Ground state of 5 logarithmic charges on the interval (−2, 3) beside 3 fixed charges

5 classical unit charges move on the interval (−2, 3), with the pair energy −ln|x − x′|. Each also has the energy U(x) = −5 ln|x + 2| − 2 ln|x| − (3/2) ln|x − 3|, from a charge 5 fixed at −2, a charge 2 fixed at 0 and a charge 3/2 fixed at 3. Find the lowest energy E₀, and how many charges lie on each side of 0.

Bounds, including the cost of any other n, are rounded outwards (lower ones down, upper ones up). Gaps come from the printed bounds.

With the order fixed, and the number n of charges left of 0, every term is convex, so the energy lies above its tangent plane and a stationary point is that sector's minimum. Following Stieltjes, let y = Π(x − x_i). The force on x_i from the other mobile charges is y″/(2y′), and must equal U′ = −5/(x + 2) − 2/x − (3/2)/(x − 3). So (x³ − x² − 6x)y″ + (17x² − 28x − 24)y′ vanishes at all 5 zeros of y, and is a multiple of y. The leading power fixes the factor as 105x + λ, with λ still free.

Moving 105xy to the left leaves a tridiagonal eigenvalue problem for λ:
1 ↦ −105x
x ↦ −88x² − 28x − 24
x² ↦ −69x³ − 58x² − 60x
x³ ↦ −48x⁴ − 90x³ − 108x²
x⁴ ↦ −25x⁵ − 124x⁴ − 168x³
x⁵ ↦ −160x⁵ − 240x⁴
The leading minors of λ minus this matrix, by the three-term recursion, are
λ
λ² + 28λ − 2520
λ³ + 86λ² − 6176λ − 146160
λ⁴ + 176λ³ − 5888λ² − 910656λ + 5624640
λ⁵ + 300λ⁴ + 7872λ³ − 2334272λ² − 57493440λ + 1876089600
λ⁶ + 460λ⁵ + 49872λ⁴ − 2130752λ³ − 395648960λ² − 1858924800λ + 266426496000

The last has 6 real roots. Each gives a y with a different n, as isolating its zeros in interval arithmetic shows, so every sector is covered. Σx and E use the unrounded zeros.
λ | Σx | zeros | n | E, at least
−254.3 | −3.772 | −1.384, −1.045, −0.721, −0.43, −0.192 | 5 | −2.3204
−172.438 | −0.498 | −1.295, −0.912, −0.557, −0.255, 2.522 | 4 | −16.7562
−99.14 | 2.434 | −1.183, −0.747, −0.356, 2.062, 2.658 | 3 | −26.9229
−34.261 | 5.03 | −1.039, −0.527, 1.605, 2.266, 2.724 | 2 | −33.3411
23.27 | 7.331 | −0.829, 1.175, 1.843, 2.378, 2.764 | 1 | −36.385594
76.869 | 9.475 | 0.809, 1.431, 1.99, 2.452, 2.792 | 0 | −36.2234
Each sector attains its E, so −36.385594 ≤ E₀ ≤ −36.385593, with n = 1. Any other n costs at least 0.16 more. For n = 1, y ≈ x⁵ − 7.331x⁴ + 17.49x³ − 10.87x² − 11.43x + 11.79.

Cluster bounds, for comparison. Averaging over all subsets of m charges, E is 20/(m(m − 1)) times the mean energy of a subset in the weaker field tU, with t = (m − 1)/4. The same equation gives a subset's minimum. The last column is the gap per pair, relative to the unit coupling.
m | t | best positions | minimum | factor | lower bound | gap
2 | 1/4 | 1.119, 2.661 | −4.15585 | 10 | −41.559 | 52%
3 | 1/2 | 0.955, 1.992, 2.733 | −11.56858 | 10/3 | −38.562 | 22%
4 | 3/4 | 0.866, 1.642, 2.3, 2.769 | −22.26982 | 5/3 | −37.117 | 7.3%